Combining N-representability conditions on a budget: 8 electrons in 6 orbitals of MnCl

MnCl. It lies along z. We keep 8 electrons in 6 delocalized RHF/def2-TZVP orbitals, named by their main parts, and freeze the other 34. Filled in the mean field: 1 = pz(Cl) − d(Mn), 2 = dyz(Mn), 3 = dxy(Mn), 4 = pz(Cl) + d(Mn). Empty: 5 = s(Mn), 6 = d′(Mn).

H = Σ h_pq E_pq + ½ Σ (pq|rs)(E_pq E_rs − δ_qr E_ps), where E_pq = a_p†a_q + b_p†b_q, and a and b annihilate up and down electrons. Our bounds are for this finite model, defined by these rounded integrals, with h_pq = h_qp, (pq|rs) = (qp|rs) = (rs|pq) and all others zero. Repulsion integrals under 2 were replaced by their mean field. All energies are in millihartree.
h11 = −3057, h22 = −4510, h33 = −4501, h44 = −3831, h55 = −2522, h66 = −4589, h14 = 858, h15 = 360, h16 = 193, h45 = −358, h46 = 48, h56 = 194
(11|11) = 456, (11|22) = 385, (11|33) = 372, (11|44) = 383, (11|55) = 274, (11|66) = 385, (22|22) = 784, (22|33) = 726, (22|44) = 583, (22|55) = 367, (22|66) = 765, (33|33) = 786, (33|44) = 591, (33|55) = 366, (33|66) = 763, (44|44) = 530, (44|55) = 329, (44|66) = 596, (55|55) = 281, (55|66) = 369, (66|66) = 831
(12|12) = 11, (13|13) = 6, (14|14) = 121, (15|15) = 30, (16|16) = 13, (23|23) = 30, (24|24) = 19, (25|25) = 12, (26|26) = 21, (34|34) = 24, (35|35) = 9, (36|36) = 22, (45|45) = 26, (46|46) = 26, (56|56) = 12
(11|14) = 16, (11|15) = 21, (11|16) = −2, (11|45) = 50, (11|46) = 11, (22|14) = −189, (22|15) = −78, (22|16) = −43, (22|45) = 66, (22|46) = 4, (22|56) = −32, (33|14) = −191, (33|15) = −78, (33|16) = −28, (33|45) = 64, (33|46) = −22, (33|56) = −40, (44|14) = −136, (44|15) = −49, (44|16) = −22, (44|45) = 57, (44|46) = −9, (44|56) = −21, (55|14) = −53, (55|15) = −23, (55|16) = −9, (55|45) = 17, (55|46) = −3, (55|56) = −10, (66|14) = −194, (66|15) = −78, (66|16) = −39, (66|45) = 68, (66|46) = −8, (66|56) = −40
(12|24) = −11, (12|25) = −7, (12|26) = 3, (13|34) = −11, (13|35) = −3, (13|36) = −4, (14|15) = 54, (14|16) = 21, (14|45) = −17, (14|46) = 7, (14|56) = 15, (15|16) = 11, (15|45) = −4, (15|46) = 4, (15|56) = 7, (16|45) = −2, (16|46) = −13, (16|56) = −2, (24|25) = 6, (24|26) = −5, (25|26) = −4, (34|36) = 7, (45|56) = −2, (46|56) = 6

What is the best lower bound on the energy E of the lowest singlet that we can find, if the conditions that we add to P, Q and G may cost 1000 in all? The variational 2-RDM (two-electron reduced density matrix) lower bound, or bootstrap, is a semidefinite program. Its unknowns are the one- and two-body moments (expectation values), and it minimizes ⟨H⟩ under conditions that the true state meets. The moments that it finds, the minimizer, need not be those of any state. They can be taken real, and averaged over spin rotations and the changes of orbitals' signs that leave H unchanged. We start with the sum rules ⟨N⟩ = 8, ⟨E_pq N⟩ = 8⟨E_pq⟩ and ⟨S²⟩ = 0, and with ⟨O†O⟩ ≥ 0 for every O that removes two electrons (the P condition), adds two (Q) or moves one (G).

For orbital 1, say, α1 = a1†a1, β1 = b1†b1, α1′ = 1 − α1, n1 = E11, m1 = 2 − n1, S1 is its spin, and z1, s1 and d1 project on zero, single and double occupation. A configuration lists the number of electrons in each orbital. The upper bound comes from a trial state, here the lowest singlet eigenvector, at −17518.553. Its main configurations, with their weights rounded down, are 222200 92.4%, 220202 2.6%, 202202 2.0%, 222002 0.57%, 220211 0.36%, 202211 0.36%. Numbers are computed in floating point unless they are called proved. Proved bounds are rounded outwards. Unproved energies and gains can be off by 1 in their last digit, as we round them so that they add up. Working uses the printed numbers, an expectation value given without working uses the unrounded moments, and a 0 may be a small number rounded.

P, Q and G give −17522.012, which leaves a gap of 3.459. We show a few of the moments, rounded, in units of 10⁻⁴. We mostly pick ones that differ a lot from the trial state's, or that a test below depends on.
moment | meaning | trial state | minimizer
n5 | electrons in s(Mn) | 240 | 914
z2 | dyz(Mn) empty | 251 | 411
z3 | dxy(Mn) empty | 318 | 375
z4 | orbital 4 empty | 99 | 189
n5n6 | electrons in s(Mn) times electrons in d′(Mn) | 129 | 1135
S3·S5 | spin correlation of dxy(Mn) and s(Mn) | 0 | −153
E54 | an electron from orbital 4 to s(Mn) | −564 | −915
Against the trial state, the minimizer changes the terms of H that move no electrons by +8.71. Among the others, it saves most on moving an electron from orbital 4 to s(Mn) (−1.72), then an electron from orbital 4 to d′(Mn) (−1.22), then a pair from orbital 4 to d′(Mn) (−1.14).
With K = n5 + n6 electrons excited, ⟨K(K − 1)⟩/⟨K⟩ would be 1 for double excitations alone. It is 1.03 in the trial state and 1.50 in the minimizer, whose excitations come in larger bunches.

Erdahl's T1 condition is ⟨O†O + OO†⟩ ≥ 0 for any sum O of products of three annihilators. The three-body terms cancel. T2 is like T1, but for products of a creator followed by two annihilators. The negative eigenvalues of the whole T1 matrix, over spin orbitals, add up to −1008 in those units, with most weight on products of the orbitals 266 (21%), 366 (17%), 455 (15%) and 155 (13%). Those of T2 add up to −10551, led by 6†45 (5%), 6†35 (4%), 2†45 (4%) and 5†66 (3%).

To find the numbered tests, we scan thousands of simple inequalities at the minimizer, and pick a few that it breaks, favouring short ones with a large estimated gain.

(1) An odd number of electrons in s(Mn) leaves a net spin. With Y = n5 − 1 and T = 2 S3 + S5, Y + 2Tz is odd, so its square is at least 1, and averaging over rotations gives 3Y² + 4T² ≥ 3.
⟨Y²⟩ = ⟨1 − n5 + 2 d5⟩ = 10000 − 914 + 2(131) = 9348
⟨T²⟩ = ⟨3 s3 + ¾ s5 + 4 S3·S5⟩ = 3(134) + ¾(651) + 4(−153) ≈ 278
⟨3Y² + 4T² − 3⟩ = 3(9348) + 4(278) − 30000 = −844, which is impossible. The trial state gives 0.

(2) This tests the amplitude for moving a pair from orbital 4 to d′(Mn) with the T2 operators u = b6†a4a5, v = b6†a4a6 and w = b4†a5a6, writing (u,v) for ⟨u†v + vu†⟩.
(u,u) = ⟨α4α5β6′ + α4′α5′β6⟩ = ⟨½ n5 − ¼ m4n5 + ¼ m4n6 − ¼ n5n6 + ⅓ S4·S5 + ⅓ S4·S6 + ⅓ S5·S6⟩ = ½(914) − ¼(813) + ¼(773) − ¼(1135) + ⅓(−124) + ⅓(−33) + ⅓(−174) ≈ 53
(v,v) = ⟨α4α6β6′ + α4′α6′β6⟩ = ⟨½ n6 − d6 + ⅔ S4·S6⟩ = ½(1600) − 613 + ⅔(−33) = 165
(w,w) = ⟨β4′α5α6 + β4α5′α6′⟩ = ⟨1 − ½ m4 − ½ n5 − ½ n6 + ¼ m4n5 + ¼ m4n6 + ¼ n5n6 + ⅓ S4·S5 + ⅓ S4·S6 + ⅓ S5·S6⟩ = 10000 − ½(553) − ½(914) − ½(1600) + ¼(813) + ¼(773) + ¼(1135) + ⅓(−124) + ⅓(−33) + ⅓(−174) ≈ 9036
(u,v) = ⟨a6†a5 − a6†a5α4′ − a6†a5β6⟩ = ⟨½ E65 − ½ E65n6 − ⅙ E65m4 − ⅙ E64E45⟩ = ½(−384) − ½(−235) − ⅙(−96) − ⅙(4) ≈ −59
(u,w) = ⟨a6†b6†b4a4⟩ = ⟨½ E64²⟩ = ½(−1914) = −957
(v,w) = ⟨−a5†b6†b4a4⟩ = ⟨−½ E54E64⟩ = −½(493) = −246.5
For O = 9u + 3v + w, (O,O) = 81(53) + 9(165) + 9036 + 54(−59) + 18(−957) + 6(−246.5) = −7077, which is impossible. The trial state gives 3128.

(3) An odd number of electrons in s(Mn) leaves a net spin. With Y = n5 − 1 and T = 2 S2 + 2 S3 + S5, Y + 2Tz is odd, so 3Y² + 4T² ≥ 3.
⟨Y²⟩ = ⟨1 − n5 + 2 d5⟩ = 10000 − 914 + 2(131) = 9348
⟨T²⟩ = ⟨3 s2 + 3 s3 + ¾ s5 + 8 S2·S3 + 4 S2·S5 + 4 S3·S5⟩ = 3(5) + 3(134) + ¾(651) + 8(−2) + 4(5) + 4(−153) ≈ 297
⟨3Y² + 4T² − 3⟩ = 3(9348) + 4(297) − 30000 = −768, which is impossible. The trial state gives 0.

(4) This tests the amplitude for moving an electron from orbital 1 to orbital 4 with the T2 operators u = b4†a4a5, v = b1†a4a5 and w = b4†a1a5.
(u,u) = ⟨α4β4′α5 + α4′β4α5′⟩ = ⟨½ m4 − z4 + ⅔ S4·S5⟩ = ½(553) − 189 + ⅔(−124) ≈ 4.8
(v,v) = ⟨β1′α4α5 + β1α4′α5′⟩ = ⟨½ m4 − ¼ m1m4 + ¼ m1n5 − ¼ m4n5 + ⅓ S1·S4 + ⅓ S1·S5 + ⅓ S4·S5⟩ = ½(553) − ¼(249) + ¼(417) − ¼(813) + ⅓(2) + ⅓(−43) + ⅓(−124) ≈ 60
(w,w) = ⟨α1β4′α5 + α1′β4α5′⟩ = ⟨½ m1 − ¼ m1m4 − ¼ m1n5 + ¼ m4n5 + ⅓ S1·S4 + ⅓ S1·S5 + ⅓ S4·S5⟩ = ½(248) − ¼(249) − ¼(417) + ¼(813) + ⅓(2) + ⅓(−43) + ⅓(−124) ≈ 106
(u,v) = ⟨b4†b1α4′ − b4†b1α5⟩ = ⟨½ m4E41 − ⅓ E41n5 − ⅙ E51E45⟩ = ½(113) − ⅓(169) − ⅙(−232) ≈ 39
(u,w) = ⟨−a4†a1 + a4†a1β4′ + a4†a1α5⟩ = ⟨−½ E41 + ½ m4E41 + ⅙ E41n5 − ⅙ E51E45⟩ = −½(145) + ½(113) + ⅙(169) − ⅙(−232) ≈ 51
(v,w) = ⟨−a4†b4†b1a1⟩ = ⟨−½ E41²⟩ = −½(68) = −34
For O = 2u − v − w, (O,O) = 4(4.8) + 60 + 106 − 4(39) − 4(51) + 2(−34) ≈ −243, which is impossible. The trial state gives 29.6.

T2′ extends T2 by letting each of its two squares add its own single annihilators, on any of the same orbitals, to O. Braces limit O to some orbitals. Three sets in braces give the orbitals for each of O's three factors. Doublet or quartet limits O to that spin.
A condition's cost is its number of Lagrange multipliers: one for an equation or inequality, and r(r + 1)/2 for each spin block with r rows, which makes 2034 for P, Q and G. Its least eigenvalue is that of its matrix at the current minimizer, in the moments' units, with a row for each distinct product of operators. Its gain is the rise in the bound when we add it and solve again.
These are the candidates, each tried on its own. Some come from the tests. The others are of types drawn at random, with any orbitals picked from many choices for a large estimated gain, at this minimizer or at the one with another candidate added.
condition | cost | least eigenvalue | gain
(a) (1) for every choice of orbitals | 30 | – | 0.037
(b) T2 on {4,6}†{4,5}{5,6} | 126 | −84 | 0.307
(c) T1 on {1,5}{4,5}{1,4,6} | 130 | −86 | 1.386
(d) quartet T1 | 210 | 7.5 | 0.000
(e) T1 on {1,4,5,6} | 220 | −96 | 1.439
(f) T1 on {1,2,4,5} | 220 | −77 | 0.976
(g) quartet T2 on {1,4,5,6} | 300 | −121 | 1.111
(h) T2′ on {1,4,6}†{4,5}{4,5,6} | 573 | −98 | 0.457

Do the gains add? We try some pairs.
conditions | cost | sum of their gains | gain together
(a) and (c) | 160 | 1.423 | 1.402
(a) and (d) | 240 | 0.037 | 0.037
(a) and (e) | 250 | 1.476 | 1.455
(a) and (f) | 250 | 1.013 | 1.003
(b) and (f) | 346 | 1.283 | 1.331
(b) and (g) | 426 | 1.418 | 1.111
(c) and (g) | 430 | 2.497 | 2.095
(c) and (h) | 703 | 1.843 | 1.698
(d) and (e) | 430 | 1.439 | 1.439
(d) and (h) | 783 | 0.457 | 0.457
(e) and (f) | 440 | 2.415 | 1.512
(f) and (g) | 520 | 2.087 | 1.897
Of these pairs, (e) and (f) overlap most, by 0.903. (b) and (f) help each other most, by 0.048.

These are all the combinations that fit the budget and leave no room for another candidate.
conditions | cost | sum of their gains | gain together
(a), (b), (c), (d), (e) and (f) | 936 | 4.145 | 1.804
(a), (b), (c), (d) and (g) | 796 | 2.841 | 2.095
(a), (b), (c), (e) and (g) | 806 | 4.280 | 2.146
(a), (b), (c), (f) and (g) | 806 | 3.817 | 2.180
(a), (b), (c) and (h) | 859 | 2.187 | 1.699
(a), (b), (d), (e) and (g) | 886 | 2.894 | 2.146
(a), (b), (d), (f) and (g) | 886 | 2.431 | 1.897
(a), (b), (d) and (h) | 939 | 0.801 | 0.476
(a), (b), (e), (f) and (g) | 896 | 3.870 | 2.213
(a), (b), (e) and (h) | 949 | 2.240 | 1.830
(a), (b), (f) and (h) | 949 | 1.777 | 1.440
(a), (c), (d), (e) and (g) | 890 | 3.973 | 2.146
(a), (c), (d), (f) and (g) | 890 | 3.510 | 2.180
(a), (c), (d) and (h) | 943 | 1.880 | 1.699
(a), (c), (e), (f) and (g) | 900 | 4.949 | 2.213
(a), (c), (e) and (h) | 953 | 3.319 | 1.830
(a), (c), (f) and (h) | 953 | 2.856 | 1.820
(a), (d), (e), (f) and (g) | 980 | 3.563 | 2.213
(a), (g) and (h) | 903 | 1.605 | 1.116
(b), (c), (d), (e) and (g) | 986 | 4.243 | 2.146
(b), (c), (d), (f) and (g) | 986 | 3.780 | 2.180
(b), (c), (e), (f) and (g) | 996 | 5.219 | 2.213
(b), (g) and (h) | 999 | 1.875 | 1.115
We keep (a), (b), (e), (f) and (g). Adding up the separate gains would have chosen (b), (c), (e), (f) and (g), and lost 0.000.

The gap is now 1.246. What is still wrong with the minimizer?
moment | meaning | trial state | minimizer
n5 | electrons in s(Mn) | 240 | 572
m2m4 | holes in dyz(Mn) times holes in orbital 4 | 7 | 149
m4n5 | holes in orbital 4 times electrons in s(Mn) | 189 | 444
n5n6 | electrons in s(Mn) times electrons in d′(Mn) | 129 | 671
E64 | an electron from orbital 4 to d′(Mn) | −359 | −423
Against the trial state, the minimizer changes the terms of H that move no electrons by +3.50. Among the others, it saves most on moving an electron from orbital 4 to d′(Mn) (−0.93), then an electron from s(Mn) to d′(Mn) (−0.55), then an electron from orbital 1 to s(Mn) (−0.53).
⟨K(K − 1)⟩/⟨K⟩ is 1.41, against 1.03 in the trial state.

The negative eigenvalues of T1 add up to −351, led by 266 (27%), 356 (12%), 466 (9%) and 155 (9%). Those of T2 add up to −4717, led by 6†35 (6%), 2†45 (5%), 3†16 (4%) and 4†26 (3%).

(5) This tests the amplitude for moving a pair from dyz(Mn) to orbital 4 with the T2 operators u = b2†a4a5, v = b4†a2a5 and w = b6†a2a4.
(u,u) = ⟨β2′α4α5 + β2α4′α5′⟩ = ⟨½ m4 − ¼ m2m4 + ¼ m2n5 − ¼ m4n5 + ⅓ S2·S4 + ⅓ S2·S5 + ⅓ S4·S5⟩ = 103
(v,v) = ⟨α2β4′α5 + α2′β4α5′⟩ = ⟨½ m2 − ¼ m2m4 − ¼ m2n5 + ¼ m4n5 + ⅓ S2·S4 + ⅓ S2·S5 + ⅓ S4·S5⟩ = 291
(w,w) = ⟨α2α4β6′ + α2′α4′β6⟩ = ⟨1 − ½ m2 − ½ m4 − ½ n6 + ¼ m2m4 + ¼ m2n6 + ¼ m4n6 + ⅓ S2·S4 + ⅓ S2·S6 + ⅓ S4·S6⟩ = 9229
(u,v) = ⟨−a4†b4†b2a2⟩ = ⟨−½ E42²⟩ = −176
(u,w) = ⟨a5†b6†b2a2⟩ = ⟨½ E52E62⟩ = 547
(v,w) = ⟨−a5†b6†b4a4⟩ = ⟨−½ E54E64⟩ = −220
For O = 20u + 11v − w, (O,O) = 400(103) + 121(291) + 9229 + 440(−176) − 40(547) − 22(−220) = −8840, which is impossible. The trial state gives 9387.

Leaving out each addition in turn would lose 0.000, 0.000, 0.316, 0.067 and 0.409. So T2 on {4,6}†{4,5}{5,6}, for one, could now be dropped. For comparison, P, Q and G would leave 0.951 with all of T1 at a cost of 2695, or 0.124 with all of T2′ at a cost of 30201.

For the conditions that we kept, the Lagrange multipliers write H as a constant plus terms with nonnegative expectation values (a sum-of-squares certificate, too long to print). Rounding them and the trial state, checking in exact arithmetic and rounding the result outwards proves −17519.799 ≤ E ≤ −17518.552.
Evaluating the certificate in the trial state shows where the remaining gap is, rounded so as to add up: 0.133 in P, 0.348 in Q, 0.434 in G, 0.089 in T1 on {1,4,5,6}, 0.063 in T1 on {1,2,4,5} and 0.179 in quartet T2 on {1,4,5,6}. The other conditions have under 0.001 each.